Anticommutators of three-fermion operators for the Hubbard model on an open ladder of four rungs

The number of electrons is free. H is the hopping below for each spin, plus U(n↑ − ½)(n↓ − ½) on each site. Enclose the lowest eigenvalue E₀ for
  (a) the hopping (−2c₁†c₂ − 3c₁†c₃ − 3c₂†c₄ − c₃†c₄ − c₃†c₅ − c₄†c₆ − c₅†c₆ − 3c₅†c₇ − 3c₆†c₈ − 2c₇†c₈ + h.c.), with U = 32
  (b) the hopping (−2c₁†c₂ − 4c₁†c₃ − 4c₂†c₄ − 3c₃†c₄ − 2c₃†c₅ − 2c₄†c₆ − 3c₅†c₆ − 4c₅†c₇ − 4c₆†c₈ − 2c₇†c₈ + h.c.), with U = 32, 32, 16, 16, 16, 16, 32, 32 site by site
  (c) the hopping (−3c₁†c₂ − 2c₁†c₃ − 2c₂†c₄ − 3c₃†c₄ − 2c₃†c₅ − 2c₄†c₆ − 3c₅†c₆ − 2c₅†c₇ − 2c₆†c₈ − 3c₇†c₈ + h.c.), with U = 8
  (d) the hopping (−c₁†c₂ − c₁†c₃ − c₂†c₄ − 4c₃†c₄ − 4c₃†c₅ − 4c₄†c₆ − 4c₅†c₆ − c₅†c₇ − c₆†c₈ − c₇†c₈ + h.c.), with U = 32, 32, 24, 24, 24, 24, 32, 32 site by site

Bounds are rounded outwards (lower ones down, upper ones up). Percentages come from the rounded numbers as printed.

(a) For the annihilator χ of one site and spin, let ζ = 2n − 1 for the opposite spin there. Let η be (U/8)ζχ plus each neighbour's annihilator times a share of that bond's hopping. Then η†η + ηη† is the number r², the sum of the squared coefficients. With A = rχ + η and B = rχ − η, A†A + BB† = 2r(r + K), where K is the site's shares of the bonds plus half its interaction. So K ≥ −r. Take
  at c₁, η = 4ζc₁ − c₂ − (3/2)c₃, r² = 16 + 1 + 9/4 = 77/4
  at c₂, η = 4ζc₂ − c₁ − (3/2)c₄, r² = 16 + 1 + 9/4 = 77/4
  at c₃, η = 4ζc₃ − (3/2)c₁ − (1/2)c₄ − (1/2)c₅, r² = 16 + 9/4 + 1/4 + 1/4 = 75/4
  at c₄, η = 4ζc₄ − (3/2)c₂ − (1/2)c₃ − (1/2)c₆, r² = 16 + 9/4 + 1/4 + 1/4 = 75/4
  at c₅, η = 4ζc₅ − (1/2)c₃ − (1/2)c₆ − (3/2)c₇, r² = 16 + 1/4 + 1/4 + 9/4 = 75/4
  at c₆, η = 4ζc₆ − (1/2)c₄ − (1/2)c₅ − (3/2)c₈, r² = 16 + 1/4 + 1/4 + 9/4 = 75/4
  at c₇, η = 4ζc₇ − (3/2)c₅ − c₈, r² = 16 + 9/4 + 1 = 77/4
  at c₈, η = 4ζc₈ − (3/2)c₆ − c₇, r² = 16 + 9/4 + 1 = 77/4
Each bond's two shares add up to its hopping, so H is the sum of the K over sites and spins, and E₀ ≥ −2(√77/2 + √77/2 + 5√3/2 + 5√3/2 + 5√3/2 + 5√3/2 + √77/2 + √77/2) = −20√3 − 4√77 ≥ −69.7409.

For an upper bound, use a product of dimers, between which hopping has mean 0. A dimer with hopping t and repulsions U and U′ has the ground-state energy −√(4t² + (U + U′)²/16), and a lone electron has −U/4. Take the dimers 1–3, 2–4, 5–7 and 6–8. Then E₀ ≤ −√(36 + 256) − √(36 + 256) − √(36 + 256) − √(36 + 256) = −8√73 ≤ −68.3520.

Hence −69.7409 ≤ E₀ ≤ −68.3520, a gap of 32% of the trial energy's depth below the level of separate atoms (at −64).

(b) Take
  at c₁, η = 4ζc₁ − c₂ − (5/2)c₃, r² = 16 + 1 + 25/4 = 93/4
  at c₂, η = 4ζc₂ − c₁ − (5/2)c₄, r² = 16 + 1 + 25/4 = 93/4
  at c₃, η = 2ζc₃ − (3/2)c₁ − (3/2)c₄ − c₅, r² = 4 + 9/4 + 9/4 + 1 = 19/2
  at c₄, η = 2ζc₄ − (3/2)c₂ − (3/2)c₃ − c₆, r² = 4 + 9/4 + 9/4 + 1 = 19/2
  at c₅, η = 2ζc₅ − c₃ − (3/2)c₆ − (3/2)c₇, r² = 4 + 1 + 9/4 + 9/4 = 19/2
  at c₆, η = 2ζc₆ − c₄ − (3/2)c₅ − (3/2)c₈, r² = 4 + 1 + 9/4 + 9/4 = 19/2
  at c₇, η = 4ζc₇ − (5/2)c₅ − c₈, r² = 16 + 25/4 + 1 = 93/4
  at c₈, η = 4ζc₈ − (5/2)c₆ − c₇, r² = 16 + 25/4 + 1 = 93/4
So E₀ ≥ −2(√93/2 + √93/2 + √38/2 + √38/2 + √38/2 + √38/2 + √93/2 + √93/2) = −4√38 − 4√93 ≥ −63.2323.

Take the dimers 1–3, 2–4, 5–7 and 6–8. Then E₀ ≤ −√(64 + 144) − √(64 + 144) − √(64 + 144) − √(64 + 144) = −16√13 ≤ −57.6888.

Hence −63.2323 ≤ E₀ ≤ −57.6888, a gap of 57% of the trial energy's depth below the level of separate atoms (at −48).

(c) Take
  at c₁, η = ζc₁ − (3/2)c₂ − c₃, r² = 1 + 9/4 + 1 = 17/4
  at c₂, η = ζc₂ − (3/2)c₁ − c₄, r² = 1 + 9/4 + 1 = 17/4
  at c₃, η = ζc₃ − c₁ − (3/2)c₄ − c₅, r² = 1 + 1 + 9/4 + 1 = 21/4
  at c₄, η = ζc₄ − c₂ − (3/2)c₃ − c₆, r² = 1 + 1 + 9/4 + 1 = 21/4
  at c₅, η = ζc₅ − c₃ − (3/2)c₆ − c₇, r² = 1 + 1 + 9/4 + 1 = 21/4
  at c₆, η = ζc₆ − c₄ − (3/2)c₅ − c₈, r² = 1 + 1 + 9/4 + 1 = 21/4
  at c₇, η = ζc₇ − c₅ − (3/2)c₈, r² = 1 + 1 + 9/4 = 17/4
  at c₈, η = ζc₈ − c₆ − (3/2)c₇, r² = 1 + 1 + 9/4 = 17/4
So E₀ ≥ −2(√17/2 + √17/2 + √21/2 + √21/2 + √21/2 + √21/2 + √17/2 + √17/2) = −4√17 − 4√21 ≥ −34.8228.

Take the dimers 1–2, 3–4, 5–6 and 7–8. Then E₀ ≤ −√(36 + 16) − √(36 + 16) − √(36 + 16) − √(36 + 16) = −8√13 ≤ −28.8444.

Hence −34.8228 ≤ E₀ ≤ −28.8444, a gap of 47% of the trial energy's depth below the level of separate atoms (at −16).

(d) Take
  at c₁, η = 4ζc₁ − (1/2)c₂ − (1/2)c₃, r² = 16 + 1/4 + 1/4 = 33/2
  at c₂, η = 4ζc₂ − (1/2)c₁ − (1/2)c₄, r² = 16 + 1/4 + 1/4 = 33/2
  at c₃, η = 3ζc₃ − (1/2)c₁ − 2c₄ − 2c₅, r² = 9 + 1/4 + 4 + 4 = 69/4
  at c₄, η = 3ζc₄ − (1/2)c₂ − 2c₃ − 2c₆, r² = 9 + 1/4 + 4 + 4 = 69/4
  at c₅, η = 3ζc₅ − 2c₃ − 2c₆ − (1/2)c₇, r² = 9 + 4 + 4 + 1/4 = 69/4
  at c₆, η = 3ζc₆ − 2c₄ − 2c₅ − (1/2)c₈, r² = 9 + 4 + 4 + 1/4 = 69/4
  at c₇, η = 4ζc₇ − (1/2)c₅ − (1/2)c₈, r² = 16 + 1/4 + 1/4 = 33/2
  at c₈, η = 4ζc₈ − (1/2)c₆ − (1/2)c₇, r² = 16 + 1/4 + 1/4 = 33/2
So E₀ ≥ −2(√66/2 + √66/2 + √69/2 + √69/2 + √69/2 + √69/2 + √66/2 + √66/2) = −4√66 − 4√69 ≥ −65.7227.

Take the dimers 1–2, 3–5, 4–6 and 7–8. Then E₀ ≤ −√(4 + 256) − √(64 + 144) − √(64 + 144) − √(4 + 256) = −8√13 − 4√65 ≤ −61.0934.

Hence −65.7227 ≤ E₀ ≤ −61.0934, a gap of 91% of the trial energy's depth below the level of separate atoms (at −56).